Conditions for an energy difference from 2-RDM bounds: 8 electrons in 6 orbitals of the molecule CH₅NO₃ (SMILES NOOCO)

The molecule CH₅NO₃ (SMILES NOOCO, with its heavy atoms numbered from the left). Bond lengths in Å: N–O2 1.32; O2–O3 1.51. We keep 8 electrons in 6 localized RHF/6-31G* orbitals, and freeze the other 34. Filled in the mean field: 1 = σ(N–O2), 2 = σ(O2–O3), 3 = p(O2), 4 = sp(N). Empty: 5 = σ*(O2–O3), 6 = σ*(N–O2).

H = Σ h_pq E_pq + ½ Σ (pq|rs)(E_pq E_rs − δ_qr E_ps), where E_pq = a_p†a_q + b_p†b_q, and a and b annihilate up and down electrons. Our bounds are for this finite model, defined by these rounded integrals, with h_pq = h_qp, (pq|rs) = (qp|rs) = (rs|pq) and all others zero. Repulsion integrals under 12 were replaced by their mean field. All energies are in millihartree.
h11 = −5116, h22 = −4090, h33 = −4380, h44 = −3479, h55 = −3497, h66 = −3855, h12 = −133, h13 = 1, h14 = −91, h15 = −59, h16 = 389, h23 = 1, h24 = 245, h25 = −748, h26 = 96, h45 = 77, h46 = −162, h56 = 8
(11|11) = 855, (11|22) = 485, (11|33) = 647, (11|44) = 511, (11|55) = 502, (11|66) = 752, (22|22) = 706, (22|33) = 553, (22|44) = 286, (22|55) = 663, (22|66) = 445, (33|33) = 799, (33|44) = 346, (33|55) = 567, (33|66) = 589, (44|44) = 706, (44|55) = 308, (44|66) = 554, (55|55) = 670, (55|66) = 470, (66|66) = 738
(12|12) = 25, (13|13) = 54, (14|14) = 28, (15|15) = 23, (16|16) = 200, (23|23) = 27, (25|25) = 219, (26|26) = 18, (35|35) = 25, (36|36) = 30, (45|45) = 29, (46|46) = 36, (56|56) = 23
(11|16) = −65, (11|24) = −43, (11|25) = 157, (11|26) = −30, (11|46) = 35, (22|12) = 36, (22|14) = −14, (22|15) = 29, (22|16) = −115, (22|45) = −64, (22|46) = 17, (33|12) = 20, (33|16) = −175, (33|24) = −35, (33|25) = 188, (33|45) = −36, (33|46) = 25, (33|56) = 26, (44|12) = −19, (44|14) = 31, (44|16) = 118, (44|24) = −18, (44|25) = 53, (44|26) = −29, (44|45) = 83, (44|46) = 19, (55|12) = 23, (55|15) = 19, (55|16) = −121, (55|26) = 12, (55|45) = −60, (55|46) = 18, (66|24) = −34, (66|25) = 142, (66|26) = −25, (66|45) = 24, (66|46) = 24, (66|56) = 16
(12|14) = −15, (12|15) = 22, (12|16) = −22, (12|26) = −13, (12|56) = −18, (13|23) = 13, (13|36) = −34, (14|16) = 13, (14|46) = 26, (14|56) = 13, (15|26) = −14, (15|56) = −19, (16|25) = −69, (16|26) = −14, (16|45) = 46, (23|35) = 24, (24|25) = −39, (25|45) = 12, (25|56) = 19, (26|56) = 16

Let Δ be the energy of the lowest doublet with 7 electrons less that of the lowest singlet with 8, which is an ionization energy within these orbitals. The difference of two lower bounds only estimates Δ. A rigorous window takes each lower bound against the other state's upper bound, so its width is the sum of the two gaps. Which conditions narrow it? The variational 2-RDM (two-electron reduced density matrix) lower bound, or bootstrap, is a semidefinite program. Its unknowns are the one- and two-body moments (expectation values), and it minimizes ⟨H⟩ under conditions that the true state meets. The moments that it finds, the minimizer, need not be those of any state. They can be taken real, and averaged over spin rotations. For an open shell, averaging over rotations makes the program smaller but the bound weaker. We start with the sum rules ⟨N⟩ = 8, ⟨E_pq N⟩ = 8⟨E_pq⟩ and ⟨S²⟩ = 0 for the singlet, or ⟨N⟩ = 7, ⟨E_pq N⟩ = 7⟨E_pq⟩ and ⟨S²⟩ = ¾ for the doublet, and with ⟨O†O⟩ ≥ 0 for every O that removes two electrons (the P condition), adds two (Q) or moves one (G). At each step we try further conditions, going on to larger ones, up to a limit, if none gains much. We shortlist them by their results, and from that list keep for both states the cheapest that narrows the window at least nine tenths as much as the best. Where a cost differs between the states we give the larger.

For orbital 1, say, α1 = a1†a1, β1 = b1†b1, α1′ = 1 − α1, n1 = E11, m1 = 2 − n1, q1 = n1 − 1, S1 is its spin, and s1 and d1 project on single and double occupation. Numbers are computed in floating point unless they are called proved. Proved bounds are rounded outwards. Unproved energies and gains can be off by 1 in their last digit, as we round them so that they add up. Working uses the printed numbers, an expectation value given without working uses the unrounded moments, and a 0 may be a small number rounded.

The upper bounds come from trial states. Their main configurations are given as the number of electrons in each orbital, with their weights rounded down.
With 8 electrons, the lowest singlet eigenvector is at −20087.047, with 222200 95.7%, 202220 2.4%, 022202 0.70%, 122111 0.26%, 112211 0.21%, 212120 0.16%.
With 7 electrons, the lowest doublet eigenvector is at −19642.203, with 222100 83.5%, 212200 7.1%, 122200 2.9%, 202120 1.8%, 122101 1.2%, 212110 0.74%.
They put Δ at 444.844.

Step 1. P, Q and G leave gaps of 2.410 and 11.637. So the difference of the two lower bounds has an error of −9.227, and the window on Δ has width 14.047.

We look at the singlet. We show a few of the moments, rounded, in units of 10⁻⁵. We mostly pick ones that differ a lot from the trial state's, or that a test below depends on.
moment | meaning | trial state | minimizer
d6 | σ*(N–O2) doubly occupied | 869 | 1016
m1m2 | holes in σ(N–O2) times holes in σ(O2–O3) | 358 | 805
m2n6 | holes in σ(O2–O3) times electrons in σ*(N–O2) | 392 | 1019
n5n6 | electrons in σ*(O2–O3) times electrons in σ*(N–O2) | 634 | 1565
E61² | a pair from σ(N–O2) to σ*(N–O2) | −16963 | −17625
E21E65 | electrons from σ(N–O2) to σ(O2–O3) and from σ*(O2–O3) to σ*(N–O2) | 1585 | 2442
E51E62 | electrons from σ(N–O2) to σ*(O2–O3) and from σ(O2–O3) to σ*(N–O2) | −1099 | 1705
Against the trial state, the minimizer changes the terms of H that move no electrons by +3.81. Among the others, it saves most on moving two electrons from σ(N–O2) and σ(O2–O3) to σ*(O2–O3) and σ*(N–O2) (−1.39), then a pair from σ(N–O2) to σ*(N–O2) (−1.32), then a pair from σ(O2–O3) to σ*(O2–O3) (−0.75).
With K = n5 + n6 electrons excited, ⟨K(K − 1)⟩/⟨K⟩ would be 1 for double excitations alone. It is 1.02 in the trial state and 1.22 in the minimizer, whose excitations come in larger bunches.

To find the numbered tests, we scan thousands of simple inequalities at the minimizer, and pick a few that it breaks, favouring short ones with a large estimated gain. For contrast, we sometimes add one that it meets.

Erdahl's T2 condition is ⟨O†O + OO†⟩ ≥ 0 for any sum O of products of a creator followed by two annihilators. The three-body terms cancel.
(1) This tests the amplitude for moving two electrons from σ(N–O2) and σ*(O2–O3) to σ(O2–O3) and σ*(N–O2) with the T2 operators u = b6†a1a6, v = b6†a2a5 and w = b5†a2a6, writing (u,v) for ⟨u†v + vu†⟩.
(u,u) = ⟨α1α6β6′ + α1′α6′β6⟩ = ⟨α6 − α1′α6 + α1′β6 − α6β6⟩ = 1257 − 1087 + 860 − 1016 = 14
(v,v) = ⟨α2α5β6′ + α2′α5′β6⟩ = ⟨α5 − α2′α5 + α2′β6 − α5β6⟩ = 3232 − 2797 + 280 − 429 = 286
(w,w) = ⟨α2β5′α6 + α2′β5α6′⟩ = ⟨α6 + α2′β5 − α2′α6 − β5α6⟩ = 1257 + 2724 − 229 − 429 = 3323
(u,v) = ⟨a1†a6†a5a2⟩ = −4
(u,w) = ⟨−a2†b6†b5a1⟩ = −503
(v,w) = ⟨−a6†b6†b5a5⟩ = −403
For O = 8u + 2v + w, (O,O) = 64(14) + 4(286) + 3323 + 32(−4) + 16(−503) + 4(−403) = −4425, which is impossible. The trial state gives 2017. Mixing in 4425/6442 ≈ 69% of the trial state would repair it, so alone it can close at most that much of the gap.

(2) Let T = S1 + S3 + S6, the spin of σ(N–O2), p(O2) and σ*(N–O2), and X = s1 − s3 − s6. If just 1 is singly occupied, X = 1 and a spin is left over, so T² ≥ ¾. Otherwise X ≤ 0. So T² ≥ ¾X.
⟨T² − ¾X⟩ = ⟨(3/2) s3 + (3/2) s6 + 2 S1·S3 + 2 S1·S6 + 2 S3·S6⟩ = (3/2)(3) + (3/2)(482) + 2(1) + 2(−341) + 2(1) = 49.5, so it holds. The trial state gives 100.

We look at the doublet. The unit is now 10⁻⁴.
moment | meaning | trial state | minimizer
d6 | σ*(N–O2) doubly occupied | 74 | 123
m3 | holes in p(O2) | 29 | 500
q4 | excess electrons in sp(N) | 987 | 1521
m3q4 | holes in p(O2) times excess electrons in sp(N) | 11 | 435
E61 | an electron from σ(N–O2) to σ*(N–O2) | 1304 | 1179
Against the trial state, the minimizer changes the terms of H that move no electrons by +16.72. Among the others, it saves most on moving an electron from σ(N–O2) to σ*(N–O2) (−5.87), then a pair from σ(O2–O3) to σ*(O2–O3) (−3.86), then a pair from σ(N–O2) to σ*(N–O2) (−3.44).

(3) X = α4 + α6 − α1′ − β3′ takes integer values, so X(X − 1) ≥ 0.
⟨½X(X − 1)⟩ = ⟨α1′ + β3′ + α1′β3′ − α1′α4 − α1′α6 − β3′α4 − β3′α6 + α4α6⟩ = 334 + 250 + 37 − 287 − 188 − 236 − 60 + 126 = −24, which is impossible. The trial state gives 13. So alone it can close at most 24/37 ≈ 65% of the gap.

(4) This tests the amplitude for moving an electron from σ(O2–O3) to σ*(N–O2) with the T2 operators u = b6†a1a6, v = b4†a4a6 and w = b6†a1a2.
(u,u) = ⟨α1α6β6′ + α1′α6′β6⟩ = ⟨α6 − α1′α6 + α1′β6 − α6β6⟩ = 219 − 188 + 101 − 123 = 9
(v,v) = ⟨α4β4′α6 + α4′β4α6′⟩ = ⟨β4 − α4β4 + α4α6 − β4α6⟩ = 5760 − 1586 + 126 − 99 = 4201
(w,w) = ⟨α1α2β6′ + α1′α2′β6⟩ = ⟨1 − α1′ − α2′ − β6 + α1′α2′ + α1′β6 + α2′β6⟩ = 10000 − 334 − 725 − 219 + 32 + 101 + 49 = 8904
(u,v) = ⟨−a4†b6†b4a1⟩ = 280
(u,w) = ⟨a6†a2 − a6†a2α1′ − a6†a2β6⟩ = −366 − (−19) − 14 = −361
(v,w) = 0
For O = 20u − v + w, (O,O) = 400(9) + 4201 + 8904 − 40(280) + 40(−361) − 2(0) = −8935, which is impossible. The trial state gives 4345.

T1 is like T2, but for products of three annihilators. Braces limit O to some orbitals. Three sets in braces give the orbitals for each of O's three factors. Doublet or quartet limits O to that spin.
A condition's cost is its number of Lagrange multipliers: one for an equation or inequality, and r(r + 1)/2 for each spin block with r rows, which makes 2034 for P, Q and G. Its gain is the rise in the bound when we add it and solve again.
To search for good orbitals for a type of condition, we estimate the gains of many choices for one state, solve with up to three of the most promising, and list the best for that state. Other candidates may just take the orbitals of a numbered test. In all we solve with 17 conditions, and list 9.
condition | cost | singlet's gain | doublet's gain | error | width
(1) alone | 1 | 0.161 | 0.004 | −9.384 | 13.882
(3) alone | 1 | 0.001 | 0.121 | −9.107 | 13.925
(4) with any coefficients | 6 | 0.000 | 0.309 | −8.918 | 13.738
T2 on {5,6}†{1,2}{5,6} | 172 | 0.195 | 0.413 | −9.009 | 13.439
doublet T2 on {1,5,6}†{1,6}{2,5} | 300 | 0.224 | 0.034 | −9.417 | 13.789
quartet T2 on {2,4,5,6} | 300 | 0.158 | 1.402 | −7.983 | 12.487
doublet T2 on {1,6}†{2,5,6}{2,4,5,6} | 465 | 0.365 | 0.926 | −8.666 | 12.756
T1 on {1,6}{1,2,4}{2,4,5,6} | 480 | 0.303 | 2.828 | −6.702 | 10.916
T2 on {1,2,4,5}†{2,4}{2,5} | 484 | 0.039 | 1.273 | −7.993 | 12.735
We keep T1 on {1,6}{1,2,4}{2,4,5,6}, and the gaps become 2.107 and 8.809.

Step 2. The doublet has the larger gap.
moment | meaning | trial state | minimizer
d5 | σ*(O2–O3) doubly occupied | 194 | 268
m3 | holes in p(O2) | 29 | 359
q4 | excess electrons in sp(N) | 987 | 1332
m3q4 | holes in p(O2) times excess electrons in sp(N) | 11 | 267
E52² | a pair from σ(O2–O3) to σ*(O2–O3) | −2590 | −2777

The negative eigenvalues of the whole T1 matrix, over spin orbitals, add up to −849 in those units, with most weight on products of the orbitals 245 (26%), 235 (8%), 136 (8%) and 255 (6%). Those of T2 add up to −4135, led by 5†45 (8%), 5†25 (6%), 2†25 (5%) and 4†25 (5%).

(5) X = α4 + α5 − α2′ − β3′ takes integer values, so X(X − 1) ≥ 0.
⟨½X(X − 1)⟩ = ⟨α2′ + β3′ + α2′β3′ − α2′α4 − α2′α5 − β3′α4 − β3′α5 + α4α5⟩ = 707 + 180 + 35 − 569 − 289 − 161 − 73 + 149 = −21, which is impossible. The trial state gives 17.7. So alone it can close at most 21/38.7 ≈ 54% of the gap.

(6) This tests the amplitude for moving an electron from σ(O2–O3) to sp(N) with the T2 operators u = b5†a2a5 and v = b5†a4a5.
(u,u) = ⟨α2α5β5′ + α2′α5′β5⟩ = ⟨α5 − α2′α5 + α2′β5 − α5β5⟩ = 325 − 289 + 239 − 268 = 7
(v,v) = ⟨α4α5β5′ + α4′α5′β5⟩ = ⟨β5 + α4α5 − α4β5 − α5β5⟩ = 325 + 149 − 196 − 268 = 10
(u,v) = ⟨a4†a2α5 − a4†a2β5⟩ = −1 − 27 = −28
For O = u + v, (O,O) = 7 + 10 + 2(−28) = −39, which is impossible. The trial state gives 59. So alone it can close at most 39/98 ≈ 40% of the gap.

We can ask that a few orbitals have a positive reduced density matrix, with only the electron numbers and spins that the other orbitals can complete. Its higher moments are new unknowns, shared with any other condition on those orbitals.
We solve with 12 conditions, and list 7.
condition | cost | singlet's gain | doublet's gain | error | width
(6) alone | 1 | 0.000 | 0.050 | −6.652 | 10.866
(5) alone | 1 | 0.000 | 0.070 | −6.632 | 10.846
quartet T2 on {2,4,5} | 45 | 0.005 | 0.422 | −6.285 | 10.489
(6) for every choice of orbitals | 60 | 0.006 | 0.050 | −6.658 | 10.860
density matrices of {1,4,5}, {1,5,6} and {2,4,5} | 312 | 0.173 | 1.871 | −5.004 | 8.872
doublet T2 on {2,4,5} | 378 | 0.000 | 0.745 | −5.957 | 10.171
T1 on {2,5}{1,2,4}{2,4,5,6} | 423 | 0.024 | 1.472 | −5.254 | 9.420
We keep the density matrices of {1,4,5}, {1,5,6} and {2,4,5}, and the gaps become 1.934 and 6.938.

Step 3. The doublet has the larger gap.
moment | meaning | trial state | minimizer
m3 | holes in p(O2) | 29 | 266
q4 | excess electrons in sp(N) | 987 | 1168
m3n6 | holes in p(O2) times electrons in σ*(N–O2) | 31 | 236
E54 | an electron from sp(N) to σ*(O2–O3) | 410 | 285
E61 | an electron from σ(N–O2) to σ*(N–O2) | 1304 | 1282

T2′ extends T2 by letting each of its two squares add its own single annihilators, on any of the same orbitals, to O.
We solve with 21 conditions, and list 10.
condition | cost | singlet's gain | doublet's gain | error | width
quartet T2 on {1,4,6} | 45 | 0.000 | 0.051 | −4.953 | 8.821
T1 on {3}{1,2,6}{1,2,5,6} | 141 | 0.000 | 0.331 | −4.673 | 8.541
density matrices of {1,2,3}, {1,2,6} and {1,4,6} | 312 | 0.195 | 0.585 | −4.614 | 8.092
density matrices of {1,2,3}, {1,2,4}, {1,2,6} and {1,4,6} | 416 | 0.288 | 0.623 | −4.669 | 7.961
T2 on {1,4,6}†{2,4,5}{2,4,5} | 423 | 0.111 | 0.330 | −4.785 | 8.431
T1 on {1,2,4,5,6} | 875 | 0.340 | 1.176 | −4.168 | 7.356
T2 on {1,4,6}†{2,4,5}{2,4,5,6} | 1206 | 0.276 | 0.807 | −4.473 | 7.789
quartet T2 on {1,2,4,5,6} | 1275 | 1.293 | 2.166 | −4.131 | 5.413
all of T1 | 2695 | 0.738 | 2.849 | −2.893 | 5.285
T2′ on {1,2,4,5,6}†{1,2}{1,2,5,6} | 2810 | 0.676 | 1.126 | −4.554 | 7.070
We keep quartet T2 on {1,2,4,5,6}, and the gaps become 0.641 and 4.772.

Step 4. The doublet has the larger gap.
moment | meaning | trial state | minimizer
m3 | holes in p(O2) | 29 | 233
q4 | excess electrons in sp(N) | 987 | 1169
s4 | sp(N) singly occupied | 8893 | 8710
E54 | an electron from sp(N) to σ*(O2–O3) | 410 | 304
E61 | an electron from σ(N–O2) to σ*(N–O2) | 1304 | 1273

We solve with 11 conditions, and list 5.
condition | cost | singlet's gain | doublet's gain | error | width
doublet T2 on {1,2,4,6}†{2,4,5}{2,4,5} | 666 | 0.000 | 0.237 | −3.894 | 5.176
density matrix of {1,4,5,6} | 846 | 0.123 | 1.598 | −2.656 | 3.692
quartet T2 on {1,3,4,5,6} | 1275 | 0.004 | 0.039 | −4.096 | 5.370
all of T1 | 2695 | 0.129 | 1.456 | −2.804 | 3.828
T2′ on {1,3,4,5,6}†{1,3,5}{1,2,3,6} | 7363 | 0.031 | 0.714 | −3.448 | 4.668
We keep the density matrix of {1,4,5,6}, and the gaps become 0.518 and 3.174.

Step 5. The doublet has the larger gap.
moment | meaning | trial state | minimizer
m3 | holes in p(O2) | 29 | 207
s4 | sp(N) singly occupied | 8893 | 8711
m3q4 | holes in p(O2) times excess electrons in sp(N) | 11 | 172
E61 | an electron from σ(N–O2) to σ*(N–O2) | 1304 | 1263
E61E52 | electrons from σ(N–O2) to σ*(N–O2) and from σ(O2–O3) to σ*(O2–O3) | 1054 | 1132

We solve with 4 conditions, and list 3.
condition | cost | singlet's gain | doublet's gain | error | width
all of T1 | 2695 | 0.078 | 1.012 | −1.722 | 2.602
doublet T2 on {1,4,5,6}†{1,2,4,5}{1,2,4,5,6} | 4656 | 0.020 | 0.717 | −1.959 | 2.955
T2 on {1,2,4,5,6}†{1,2,4}{1,2,5,6} | 6085 | 0.044 | 0.578 | −2.122 | 3.070
We keep all of T1, and the gaps become 0.440 and 2.162.

Step 6. The doublet has the larger gap.
moment | meaning | trial state | minimizer
m3 | holes in p(O2) | 29 | 136
q4 | excess electrons in sp(N) | 987 | 1105
s4 | sp(N) singly occupied | 8893 | 8764
E61 | an electron from σ(N–O2) to σ*(N–O2) | 1304 | 1274
E61E52 | electrons from σ(N–O2) to σ*(N–O2) and from σ(O2–O3) to σ*(O2–O3) | 1054 | 1109

We solve with 3 conditions, and list 2.
condition | cost | singlet's gain | doublet's gain | error | width
T2 on {1,2,4,5,6}†{2,5}{2,4,5,6} | 2155 | 0.000 | 0.027 | −1.695 | 2.575
doublet T2 on {1,2,4,5,6}†{1,2,4,5}{1,2,4,5,6} | 7260 | 0.105 | 0.433 | −1.394 | 2.064
We keep doublet T2 on {1,2,4,5,6}†{1,2,4,5}{1,2,4,5,6}, and the gaps become 0.335 and 1.729.

For comparison, P, Q and G would leave 1.345 and 4.514 with all of T1 at a cost of 2695, or 0.048 and 0.405 with all of T2′ at a cost of 30201.

For the member of the multiplet with Sz = S, which S₊ annihilates, instead of the average over rotations, P, Q and G alone would cost 5772 and leave an energy gap of 4.839 for the doublet.

For the conditions that we kept, the Lagrange multipliers write H as a constant plus terms with nonnegative expectation values (a sum-of-squares certificate, too long to print). Rounding them and the trial states, checking in exact arithmetic and rounding the result outwards proves −20087.383 ≤ E(singlet) ≤ −20087.047 and −19643.933 ≤ E(doublet) ≤ −19642.202.
So 443.114 ≤ Δ ≤ 445.181.